Is there a complete gap above band 1 of a hexagonal lattice with plane group p6mm?

An atom in the infinite continuum has H = −∇² + V with

V = −1.5 [cos x + cos y + cos(x − y)] − [cos 3x + cos 3y + cos(3x − 3y)].

The coordinates are the phases bᵢ·r of the cell's reciprocal basis, so ∇² = ∂x² + ∂x∂y + ∂y², with energies in units of ħ²b₁²/2m. Reciprocal vectors G = (h, j) have integer entries, and |G|² = h² + hj + j². Bound Δ = min E₂(k) − max E₁(k), over the whole Brillouin zone of the primitive cell.

Bounds are rounded outwards (lower ones down, upper ones up), and squared distances are rounded up. Percentages and bounds on Δ come from the printed numbers, unless marked “before rounding” or “by slope”.

Term by term, V ≥ v = −(1.5×3 + 1×3) = −7.5. Treated as separate oscillators (uncertified), the wells give Δ ≈ 3.7.

well at (in units of π) | per primitive cell | V | curvatures κ | quanta √(2κ) | lowest level
(0, 0) | 1 | −7.50 | 15.8, 15.8 | 5.62, 5.62 | −1.88
(0, 0.62) | 6 | −3.21 | 11.1, 14.2 | 4.71, 5.33 | 1.81
(2/3, 4/3) | 2 | −0.75 | 12.4, 12.4 | 4.98, 4.98 | 4.23

Symmetry and time reversal leave 1/12 of the zone, a triangle with corners Γ = (0, 0), M = (1/2, 0) and K = (1/3, 1/3), where |k|² ≤ 1/3. Plane waves up to a cutoff give upper bounds. On the rest H(k) ≥ d(G) = (|G| − |k|max)² − 7.5. If every d exceeds −0.4, subtracting Σ V|G⟩⟨G|V/(d + 0.4) over them (Schur) gives a lower matrix, whose levels below −0.4 are lower bounds at every k. Where a coarse search puts the edges, the two matrices give:

G² up to | waves | least d | E₁ at K | E₂ at M
3 | 13 | (√4 − 0.577)² − 7.5 ≈ −5.5 | ≤ −2.30, no lower bound | ≤ −0.13, no lower bound
4 | 19 | (√7 − 0.577)² − 7.5 ≈ −3.2 | ≤ −2.64, no lower bound | ≤ −0.33, no lower bound
13 | 55 | (√16 − 0.577)² − 7.5 ≈ 4.2 | [−3.14, −3.02] | [−0.553, −0.478]
27 | 97 | (√28 − 0.577)² − 7.5 ≈ 14.7 | [−3.0643, −3.0607] | [−0.5088, −0.5071]
49 | 187 | (√52 − 0.577)² − 7.5 ≈ 36.5 | [−3.06291, −3.06288] | [−0.50827, −0.50825]

With 187 waves, the symmetry points and corners show that Δ ≤ −0.5 + 3.07 = 2.57:

k | levels for V = 0 | E₁ | E₂
Γ | 0, 1 (×6) | [−3.07, −3.06] | [−0.47, −0.46]
M | 1/4 (×2) | [−3.07, −3.06] | [−0.51, −0.50]
K | 1/3 (×3) | [−3.07, −3.06] | [−0.50, −0.49]

In between, use that H(k) − |k|² is affine in k. Cut the domain into six cells and freeze the lowest state of each centre. Its energy is at least E₁ and convex in k, so the corners prove E₁ ≤ −3.03:

corners | top Ritz value there
Γ, (1/4, 0), (1/12, 1/12) | −3.04, −3.04, −3.06
(1/12, 1/12), (1/4, 0), (1/6, 1/6) | −3.05, −3.05, −3.05
(1/6, 1/6), (1/3, 1/12), K | −3.04, −3.05, −3.03
(1/4, 0), (1/3, 1/12), (1/6, 1/6) | −3.05, −3.05, −3.05
(1/4, 0), M, (1/3, 1/12) | −3.04, −3.04, −3.06
(1/3, 1/12), M, K | −3.05, −3.04, −3.03

For E₂, cut the domain afresh, and in each cell add to the lower matrix a large multiple of the projector on the centre's lowest state. That has rank one, so the least eigenvalue μ is still at most E₂. For any point c, μ − |k − c|² is concave in k, so its least value at the corners bounds the whole cell. With rounded entries this gives E₂ ≥ −0.55:

corners | μ there | c | squared distance to c | least difference
Γ, (1/4, 0), (1/6, 1/6) | −0.50, −0.50, −0.51 | (0.09, 0.09) | 0.03, 0.02, 0.02 | −0.53
(1/6, 1/6), (1/3, 1/12), K | −0.51, −0.51, −0.53 | (0.27, 0.27) | 0.04, 0.03, 0.02 | −0.55
(1/4, 0), (1/3, 1/12), (1/6, 1/6) | −0.50, −0.51, −0.50 | (0.29, 0.08) | 0.02, 0.01, 0.02 | −0.52
(1/4, 0), M, (1/3, 1/12) | −0.51, −0.53, −0.51 | (0.42, 0) | 0.03, 0.01, 0.01 | −0.54
(1/3, 1/12), (5/12, 1/6), K | −0.52, −0.51, −0.52 | (0.33, 0.21) | 0.02, 0.01, 0.02 | −0.54
(1/3, 1/12), M, (5/12, 1/6) | −0.51, −0.51, −0.51 | (0.42, 0.08) | 0.01, 0.01, 0.01 | −0.52

Conversely, E₁ ≥ −3.06291 at K and E₂ ≤ −0.50825 at M, so Δ ≤ 2.55466. The slack is the distance to that, as a share of its size. Now bisect the worst cell repeatedly, each half keeping its parent's bound if that is better. Here the corner values and distances aren't rounded. For comparison, the last column uses only that √(E + 7.5) has slope at most 1 in k, with at least as many cells.

cells | max E₁ ≤ | min E₂ ≥ | Δ ≥ | slack | time | Δ ≥, by slope
1 + 1 | −2.94 | −0.65 | 2.29 | 10% | 26 ms | −0.74
6 + 6 | −3.035 | −0.536 | 2.499 | 2.2% | 0.2 s | 0.97
24 + 24 | −3.0559 | −0.5097 | 2.5462 | 0.33% | 0.7 s | 1.77
100 + 100 | −3.0612 | −0.5083 | 2.5529 | 0.069% | 2.8 s | 2.16
400 + 100 | −3.06256 | −0.50827 | 2.55429 | 0.014% | 4.7 s | 2.36

So 2.55429 ≤ Δ ≤ 2.55466, and the gap is complete. Before rounding, the cutoff's uncertainty in the two levels behind the upper bound makes up 7.1% of this interval. Discarding the cells whose bounds rule them out puts the minimum within 0.037 of M, up to symmetry. The oscillator estimate is about 1.4 times the gap.

The same proof at other depths gives:

V scaled by | max E₁ | min E₂ | Δ
0.25 | [−0.21, −0.20] | [0.34, 0.35] | [0.54, 0.56]
0.5 | [−1.00, −0.99] | [0.22, 0.23] | [1.21, 1.23]
0.75 | [−1.97, −1.95] | [−0.08, −0.07] | [1.87, 1.90]
1 | [−3.06291, −3.06256] | [−0.50827, −0.50825] | [2.55429, 2.55466]